Delsarte–Yudin bounds for 49 particles on a circle with the double-Gaussian potential exp(−4r²) − 0.25 exp(−r²)

N = 49 classical particles lie on the unit circle in ℝ², and r is the chord between two. The energy E sums exp(−4r²) − 0.25 exp(−r²) over all 1176 pairs, and E₀ is its minimum. Particles may coincide.

Bounds are rounded outwards (lower ones down, upper ones up). Gaps and the slack on the trial come from the printed bounds, and shares of the slack are rounded so that they add up.

Write exp(−4r²) − 0.25 exp(−r²) as f(t), with t = x·y = 1 − r²/2. For a pair at the angle θ put P_k(t) = cos kθ. By the addition theorem, each structure factor S_k = 1 + (2/49) Σ_pairs P_k(t) is a sum of squares. For h = Σ c_k P_k,
E = 1200.5 c₀ − 24.5 h(1) + Σ_pairs (f − h) + 24.5 Σ_(k≥1) c_k S_k,
so E₀ ≥ 1200.5 c₀ − 24.5 h(1) if h ≤ f and c₁, c₂, … ≥ 0. Numerically f = 0.0663 + 0.161 P₁ + 0.173 P₂ + 0.144 P₃ + 0.0976 P₄ + 0.0567 P₅ + 0.0292 P₆ + 0.0135 P₇ + 0.00566 P₈ + … No coefficient with 1 ≤ k ≤ 20 is below −10⁻⁵.

Linear programs find h, and interval arithmetic proves h ≤ f. The dual optimum (uncertified) gives a particle w partners at each contact point t, and its first negative S_k shows the least degree worth trying next.
degree | t (w) with w ≥ 0.01 | f(t) | lower bound | next S_k ≤ −0.002 (k ≤ 49) | seconds
1 | 0.538 (48) | −0.074 | −88 | S₂ = −19 | 0.05
2 | −1 (8.8), 0.612 (39.2) | −0.005, −0.07 | −69 | S₃ = −44 | 0.03
3 | −0.71 (24.3), 0.689 (23.7) | −0.008, −0.051 | −34.7 | S₄ = −47 | 0.04
4 | −1 (9.8), −0.315 (19.5), 0.793 (18.8) | −0.005, −0.018, 0.026 | 2.1 | S₅ = −47 | 0.03
5 | −0.867 (16.3), −0.008 (16.2), 0.852 (15.5) | −0.006, −0.033, 0.12 | 30.2 | S₆ = −47 | 0.05
7 | −0.924 (12.2), −0.386 (12.2), 0.374 (12.1), 0.913 (11.5) | −0.005, −0.016, −0.065, 0.289 | 55.11 | S₈ = −47 | 0.05
9 | −0.951 (9.8), −0.59 (9.8), −0.005 (9.8), 0.58 (9.7), 0.942 (9) | −0.005, −0.01, −0.033, −0.073, 0.406 | 60.388 | S₁₀ = −47 | 0.03
12 | −1 (3.8), …, −0.124 (7.5), 0.349 (7.5), 0.741 (7.4), 0.963 (6.8) | −0.005, …, −0.026, −0.063, −0.023, 0.512 | 61.2000 | S₁₃ = −46 | 0.04
49 | −0.999 (1.3), …, 0.965 (0.8), 0.98 (1.2), 0.986 (0.65), 0.994 (1) | −0.005, …, 0.523, 0.612, 0.651, 0.706 | 61.223793 | – | 0.04

The best of 300 descents puts the particles on 47 sites, to within r = 0.02: 2 sites holding 2 and 45 sites holding 1. Between sites t runs from −1 to 0.9997. Its S_k start 0, 0, 0, 0, 0, 0, 0, 0. Its verified energy gives 61.223793 ≤ E₀ ≤ 61.223794. Random positions average 77.97, so the correlation energy (the amount that the upper bound saves) is 16.75. Relative to the correlation energy, the gap is 891% at degree 1, 777% at 2, 573% at 3, 353% at 4, 185% at 5, 37% at 7, 5.0% at 9, 0.14% at 12 and under 0.0001% at 49.

A short certificate is exactly
h = 0.065519 + 0.16002 P₁ + 0.17287 P₂ + 0.14379 P₃ + 0.0974 P₄ + 0.05656 P₅ + 0.029 P₆ + 0.01331 P₇ + 0.00545 P₈ + 0.00182 P₉,
with h ≤ f proved on 30 subintervals. It has h(1) = 0.745739 against f(1) = 0.75, so E₀ ≥ 60.384. Its slack on the trial is 0.840. From unrounded values, the S_k supply under 0.1% of that. The table shares out the rest, assigning the trial's pairs to the nearest local minimum of f − h.
t | P₁, P₂, P₃, P₄, P₅, P₆, P₇, P₈, P₉ | f | h | pairs | share of slack
−0.952 | −0.952, 0.813, −0.595, 0.321, −0.015, −0.291, 0.57, −0.794, 0.942 | −0.005040 | −0.005040 | 263 | 12.2%
−0.59 | −0.59, −0.304, 0.948, −0.815, 0.014, 0.799, −0.957, 0.33, 0.568 | −0.010393 | −0.010401 | 220 | 10.5%
−0.006 | −0.006, −1, 0.018, 1, −0.03, −0.999, 0.042, 0.999, −0.054 | −0.033111 | −0.033112 | 230 | 15.3%
0.58 | 0.58, −0.327, −0.96, −0.786, 0.048, 0.841, 0.928, 0.235, −0.655 | −0.073192 | −0.073194 | 227 | 22.2%
0.942 | 0.942, 0.775, 0.518, 0.2, −0.14, −0.464, −0.735, −0.92, −0.998 | 0.406145 | 0.406141 | 236 | 39.8%

The same h gives E₀ ≥ 0.0327595N² − 0.3728695N for every N.
N | lower | trial's sites × occupancy | upper
47 | 54.840 | 1×2 + 45×1 | 55.609
48 | 57.580 | 1×2 + 46×1 | 58.384
49 | 60.384 | 2×2 + 45×1 | 61.223794
50 | 63.255 | 50×1 | 64.131
51 | 66.191 | 1×2 + 49×1 | 67.105

Must particles come close? If all pairs have r ≥ r₀, h ≤ f is only needed there, and degree 49 gives no gain for r₀ = 0.02 and no gain for r₀ = 0.05. The upper bound isn't exceeded, so this decides nothing.